Bounds on the magnetization of the Kondo–Hubbard model on the chain of corner-sharing tetrahedra at n = 3/2

Spin-½ electrons move on an infinite one-dimensional lattice with sites A, B and C in each cell. Each site i also has a localized spin ½, labelled i′. Each cell's bonds, with the far end's cell offset in brackets, are of three types:
  α: A–B, A–C, B–A(1), C–A(1)
  β: B–C
  γ: A–A(1)
Coordination numbers are 6 for A, and 3 for B and C.

  H = −Σ_bonds t T_ij + Σ_sites [U d_i + J_K S_i·S_i′],

with T_ij = Σ_σ (c†_iσ c_jσ + h.c.), n_i = n_i↑ + n_i↓, d_i = n_i↑ n_i↓ and S_i the spin at i. Here t = 1, U = 2 and J_K = 0.5. There are n = 3/2 electrons per site, or 9/2 per cell. Let m be twice the total Sᶻ per site, and e(m) the lowest energy per site at that m. How large can m be in a ground state, with and without a field term −b m?

Bounds are rounded outwards (lower ones down, upper ones up), and the lines' intercepts down. Percentages come from the printed numbers, and the percentage of saturation is rounded up.

Lower bounds come from Anderson's argument. In a symmetry-averaged state equivalent terms have equal means, so one cell of H − μ Σ n_i − 2bSᶻ has the same mean as any cluster operator h with the same total coefficient for each type of term. That mean is at least the lowest level of h over all particle numbers, or the sum of these if several clusters share h. The equivalent sites are B ~ C. The coefficients are optimized on the sites A0 B0 C0 (I) and A0 B0 A1 (II), and then on A0 B0 C0 A1 B1, there with T_ij and S_i·S_j allowed on further pairs, in 11 s a point. Sites are named by position, so B1 is site B of cell 1. Upper bounds are from matrix-product states of bond dimension up to 56. The gap between the two is given relative to the energy 0.655 that the lowest trial state gains over uncorrelated sites, filled at random so as to minimize just the on-site terms. These have energy 0.813.

At m = 1/6, with sites numbered from 1 as listed, the coefficients on three sites, at μ = 4.15 and b = 0, round to
  h on I = −1.55(T_12 + T_13)/2 − T_23 + 0.08 S_1·S_1′ + 0.38(S_2·S_2′ + S_3·S_3′)/2 + 0.29 d_1 + 2.02(d_2 + d_3)/2 − 0.84 n_1 − 4.21(n_2 + n_3)/2 + 0.01 Sᶻ_1 − 0.02(Sᶻ_2 + Sᶻ_3)/2 − 0.01(Sᶻ_2′ + Sᶻ_3′)/2.
  h on II = −2.45(T_12 + T_23)/2 − T_13 + 0.42(S_1·S_1′ + S_3·S_3′)/2 + 0.62 S_2·S_2′ + 1.71(d_1 + d_3)/2 + 1.98 d_2 − 3.31(n_1 + n_3)/2 − 4.09 n_2 − 0.01(Sᶻ_1 + Sᶻ_3)/2 + 0.02 Sᶻ_2 + 0.01 Sᶻ_2′.
With 0, 1, 2, … electrons the lowest levels are about −0.01, −3.64, −6.77, −7.56, −7.870, −7.873, −7.80 on I; −0.01, −5.58, −9.73, −10.94, −11.433, −11.431, −11.12 on II. The proved minima give e ≥ [−7.8731 − 11.4334 + 4.15 × 4.5]/3 ≥ −0.211. A separate certificate, not shown, has less rounded coefficients, and its own minima over all particle numbers give −0.209.

At m = 7/6, the coefficients on three sites, at μ = 3.96 and b = 0.21, round to
  h on I = −1.64(T_12 + T_13)/2 − T_23 + 0.19 S_1·S_1′ + 0.18(S_2·S_2′ + S_3·S_3′)/2 − 0.11 d_1 + 2.91(d_2 + d_3)/2 − 0.6 n_1 − 4.94(n_2 + n_3)/2 − 0.18 Sᶻ_1 − 0.16 Sᶻ_1′ − 0.14(Sᶻ_2 + Sᶻ_3)/2 − 0.17(Sᶻ_2′ + Sᶻ_3′)/2.
  h on II = −2.36(T_12 + T_23)/2 − T_13 + 0.31(S_1·S_1′ + S_3·S_3′)/2 + 0.82 S_2·S_2′ + 2.11(d_1 + d_3)/2 + 1.09 d_2 − 3.36(n_1 + n_3)/2 − 2.98 n_2 − 0.24(Sᶻ_1 + Sᶻ_3)/2 − 0.26(Sᶻ_1′ + Sᶻ_3′)/2 − 0.7 Sᶻ_2 − 0.67 Sᶻ_2′.
The levels are about −0.17, −4.06, −7.45, −8.29, −8.449, −8.448, −8.445 on I; −0.47, −5.06, −9.11, −9.94, −10.338, −10.341, −9.95 on II. The proved minima give e ≥ [−8.4488 − 10.3413 + 3.96 × 4.5 + 0.21 × 3.5]/3 ≥ −0.079. A separate certificate with less rounded coefficients gives −0.077.

The table's other lower bounds, including all those on 5 sites, come from separate certificates that are not shown. Unless stated otherwise, what follows uses the better lower bound in each row. Full polarization is m = 3/2. Each certificate holds at every m, as a line of slope b below e(m).
m | lower bound, 3 sites | lower bound, 5 sites | upper bound | gap | the better bound's line
0 | −0.209 | 0.111 | 0.159 | 7.3% | 0.111
1/6 | −0.209 | 0.112 | 0.158 | 7.0% | 0.11 + 0.01m
1/2 | −0.204 | 0.118 | 0.161 | 6.6% | 0.09 + 0.056m
5/6 | −0.143 | 0.182 | 0.221 | 6.0% | 0.01 + 0.206m
7/6 | −0.077 | 0.252 | 0.286 | 5.2% | 0.216m
3/2 | −0.007 | 0.326 | 0.355 | 4.4% | –
At full polarization any large enough b will do, so no line is listed.

Without a field, no line may lie above a trial energy at the ground state's m. Here the state with m = 1/6 reaches 0.158, so m ≤ (0.158 − 0.010)/0.206 ≤ 0.72. That is 48% of saturation at most. By convexity and spin reversal e(0) is the minimum, so full polarization costs at least 0.326 − 0.158 = 0.168 and at most 0.355 − 0.111 = 0.244 per site. To beat the state with m = 1/2, saturation needs b ≥ (0.326 − 0.161) ≥ 0.165.

In a field, m minimizes e − bm. A line a + sm and a trial value Φ of e − bm then require a + (s − b)m ≤ Φ.
  At b = 0.04 the state with m = 1/2 reaches 0.141, so m ≤ (0.141 − 0.010)/(0.206 − 0.04) ≤ 0.79.
  At b = 0.08 the state with m = 1/2 reaches 0.121, so m ≤ (0.121 − 0.010)/(0.206 − 0.08) ≤ 0.89.
  At b = 0.12 the state with m = 1/2 reaches 0.101, so m ≥ (0.101 − 0.111)/(0 − 0.12) ≥ 0.08 and m ≤ (0.101 − 0.000)/(0.216 − 0.12) ≤ 1.06.
  At b = 0.18 the state with m = 1/2 reaches 0.071, so m ≥ (0.071 − 0.110)/(0.01 − 0.18) ≥ 0.22.

Convexity also brackets the field that holds a given m between chords (lower limits under 0.01 are left out):
  m = 1/6: b ≤ (0.161 − 0.112)/(1/3) ≤ 0.15
  m = 1/2: b ≤ (0.355 − 0.118) ≤ 0.24
  m = 5/6: b ≥ (0.182 − 0.161)/(1/3) ≥ 0.06 and b ≤ (0.355 − 0.182)/(2/3) ≤ 0.26
  m = 7/6: b ≥ (0.252 − 0.161)/(2/3) ≥ 0.13 and b ≤ (0.355 − 0.252)/(1/3) ≤ 0.31